Ground-state bootstrap of an anharmonic well in a magnetic field

A spinless particle of unit mass and charge moves in ℝ³, with ħ = 1, in a uniform field B = 1 along z. H = ½(p − A)² + V, with A = ½B(−y, x, 0) and
  V = x² + 0.25x⁴ + 0.5y² + 0.1y⁴ + 0.25z⁴ + y²z² − 0.1y³z.
Bound the ground energy E₀ on both sides.

Bounds, including those on V and trial energies, are rounded outwards (lower ones down, upper ones up). Widths and growth factors come from the printed numbers, and keep two significant digits.

Expanded,
  H = 0.5p_x² + 0.5p_y² + 0.5p_z² − 0.5xp_y + 0.5yp_x + 0.25x⁴ + 0.1y⁴ − 0.1y³z + y²z² + 0.25z⁴ + 1.125x² + 0.625y².
Means are averaged over the symmetries x → −x with complex conjugation; (x, y, z) → (−x, −y, −z). The equations of motion are
  i[H, x] = p_x + 0.5y
  i[H, y] = p_y − 0.5x
  i[H, z] = p_z
  i[H, p_x] = 0.5p_y − x³ − 2.25x
  i[H, p_y] = −0.5p_x − 0.4y³ + 0.3y²z − 2yz² − 1.25y
  i[H, p_z] = 0.1y³ − 2y²z − z³
and stationarity gives
  O = xy: ⟨xp_y⟩ + ⟨yp_x⟩ − 0.5⟨x²⟩ + 0.5⟨y²⟩ = 0
  O = xp_x: ⟨p_x²⟩ + 0.5⟨xp_y⟩ + 0.5⟨yp_x⟩ − ⟨x⁴⟩ − 2.25⟨x²⟩ = 0
  O = yp_y: ⟨p_y²⟩ − 0.5⟨xp_y⟩ − 0.5⟨yp_x⟩ − 0.4⟨y⁴⟩ + 0.3⟨y³z⟩ − 2⟨y²z²⟩ − 1.25⟨y²⟩ = 0
  O = zp_z: ⟨p_z²⟩ + 0.1⟨y³z⟩ − 2⟨y²z²⟩ − ⟨z⁴⟩ = 0
  O = p_xp_y: −0.5⟨p_x²⟩ + 0.5⟨p_y²⟩ − ⟨x³p_y⟩ − 0.4⟨y³p_x⟩ + 0.3⟨y²zp_x⟩ − 2⟨yz²p_x⟩ − 2.25⟨xp_y⟩ − 1.25⟨yp_x⟩ = 0
No operator lowers the ground energy, so ⟨O†[H, O]⟩ ≥ 0:
  O = x − iy: −⟨xp_y⟩ + ⟨yp_x⟩ + 0.5⟨x²⟩ + 0.5⟨y²⟩ + 1 ≥ 0
  O = p_x + ip_y: −0.5⟨p_x²⟩ − 0.5⟨p_y²⟩ + ⟨x³p_y⟩ − 0.4⟨y³p_x⟩ + 0.3⟨y²zp_x⟩ − 2⟨yz²p_x⟩ + 2.25⟨xp_y⟩ − 1.25⟨yp_x⟩ + 1.5⟨x²⟩ + 0.6⟨y²⟩ − 0.3⟨yz⟩ + ⟨z²⟩ + 1.75 ≥ 0
  O = p_x − ip_y: 0.5⟨p_x²⟩ + 0.5⟨p_y²⟩ − ⟨x³p_y⟩ + 0.4⟨y³p_x⟩ − 0.3⟨y²zp_x⟩ + 2⟨yz²p_x⟩ − 2.25⟨xp_y⟩ + 1.25⟨yp_x⟩ + 1.5⟨x²⟩ + 0.6⟨y²⟩ − 0.3⟨yz⟩ + ⟨z²⟩ + 1.75 ≥ 0
  O = p_x − ix: −⟨p_x²⟩ + 0.5⟨xp_y⟩ − 0.5⟨yp_x⟩ − ⟨x⁴⟩ − 0.75⟨x²⟩ + 1.625 ≥ 0
  O = p_z − iz: −⟨p_z²⟩ + 0.1⟨y³z⟩ − 2⟨y²z²⟩ − ⟨z⁴⟩ + ⟨y²⟩ + 1.5⟨z²⟩ + 0.5 ≥ 0

The lowest Landau level and V ≥ −0.001, which a sum of squares proves, give E₀ ≥ 0.499. With mixed moments, H equals 1.7 + Σ v†Gv, where the positive pivots of G's Gaussian elimination show that it is a sum of squares:
  v = (z², yz, y², x², 1), G = [0.25, 0, 0.153, 0, −0.199; 0, 0.694, −0.05, 0, 0.015; 0.153, −0.05, 0.1, 0, −0.124; 0, 0, 0, 0.25, −0.0775; −0.199, 0.015, −0.124, −0.0775, 0.202], pivots ≈ 0.25, 0.69, 0.0028, 0.25, 0.019
    v†Gv = 0.25x⁴ + 0.1y⁴ − 0.1y³z + y²z² + 0.25z⁴ − 0.155x² − 0.248y² + 0.03yz − 0.398z² + 0.202
  v = (p_z, p_y, ip_x, iz, iy, x), G = [0.5, 0, −0.001, −0.445, 0.007, 0; 0, 0.5, −0.171, 0.007, −0.659, −0.25; −0.001, −0.171, 0.5, 0, 0.25, 0.798; −0.445, 0.007, 0, 0.398, −0.015, −0.001; 0.007, −0.659, 0.25, −0.015, 0.873, 0.369; 0, −0.25, 0.798, −0.001, 0.369, 1.28], pivots ≈ 0.50, 0.50, 0.44, 0.0018, 0.0029, 0.0052
    v†Gv = 0.5p_x² + 0.5p_y² + 0.5p_z² − 0.5xp_y + 0.5yp_x + 1.28x² + 0.873y² − 0.03yz + 0.398z² − 1.902
So E₀ ≥ 1.7.

By themselves, squares O†O with O above weight 2 add nothing, since their leading terms can't cancel. They count in the rows that impose both ⟨O†O⟩ ≥ 0 and ⟨O†[H, O]⟩ ≥ 0. The weights are 1 for x, y and z and 2 for each momentum. The table has the least and greatest ⟨H⟩ that the constraints allow, for all O up to a weight, from exactly checked semidefinite duals. The width between them is relative to E₀ − min V ≈ 1.99.

constraints | free moments | lower | upper | width | seconds
squares only | 21 | 1.72 | none | — | 0.03
both, weight 2 | 20 | 1.72 | 2.43 | 0.36 | 0.07
both, weight 3 | 56 | 1.9842 | 2.009 | 0.012 | 0.4
both, weight 4 | 121 | 1.9859553 | 1.98624 | 1.4×10⁻⁴ | 5
both, weight 5 | 245 | 1.98596367 | 1.98596401 | 1.7×10⁻⁷ | 44

A trial state with 24 oscillator states a mode gives E₀ ≤ 1.98596370. With constraints left out at weight 3, each bound's distance from the opposite end of the best interval, [1.98596367, 1.98596370], grows by the factor in brackets:

restriction | lower | upper
momenta appear in no product | 1.9803 (×3.2) | 2.39 (×18)
no O above weight 2 mixes variables | 1.888 (×56) | 2.17 (×8.0)
⟨O†[H, O]⟩ ≥ 0 only to weight 2, stationarity kept | 1.72 (×150) | 2.43 (×19)
⟨O†O⟩ only to weight 2 | 1.72 (×150) | 2.43 (×19)

With ⟨H⟩ at most the trial state's energy, the constraints bound other means, beside uncertified values.

mean of | certified at weight 3 | an optimum with squares only
L = xp_y − yp_x | [0.0017, 0.0045] | 0.0040
x² + y² | [0.6140, 0.6191] | 0.69
x² − y² | [−0.0525, −0.0462] | −0.075
(x² + y²)² | [0.743, 0.777] | 0.82

The trial states (x + iy)ᵐ exp(−(x² + y²)/4v − z²/1.48) have energies
  m = 0: 0.25/v + 651959/1480000 + 2.12v + 1.05v² ≤ 2.005 at v = 0.3
  m = 1: 0.5/v − 88041/1480000 + 4.24v + 3.15v² ≤ 3.160 at v = 0.29
At B = 0, weight 3 and a trial state put the ground energy in [1.9060, 1.9079], so the diamagnetic shift is in [0.07806, 0.07997]. In other fields, at weight 3:

B | E₀ | ⟨xp_y − yp_x⟩
0.5 | [1.925, 1.951] | [−0.0006, 0.0063]
1.5 | [2.077, 2.100] | [0.0015, 0.0114]
2 | [2.200, 2.222] | [0.002, 0.013]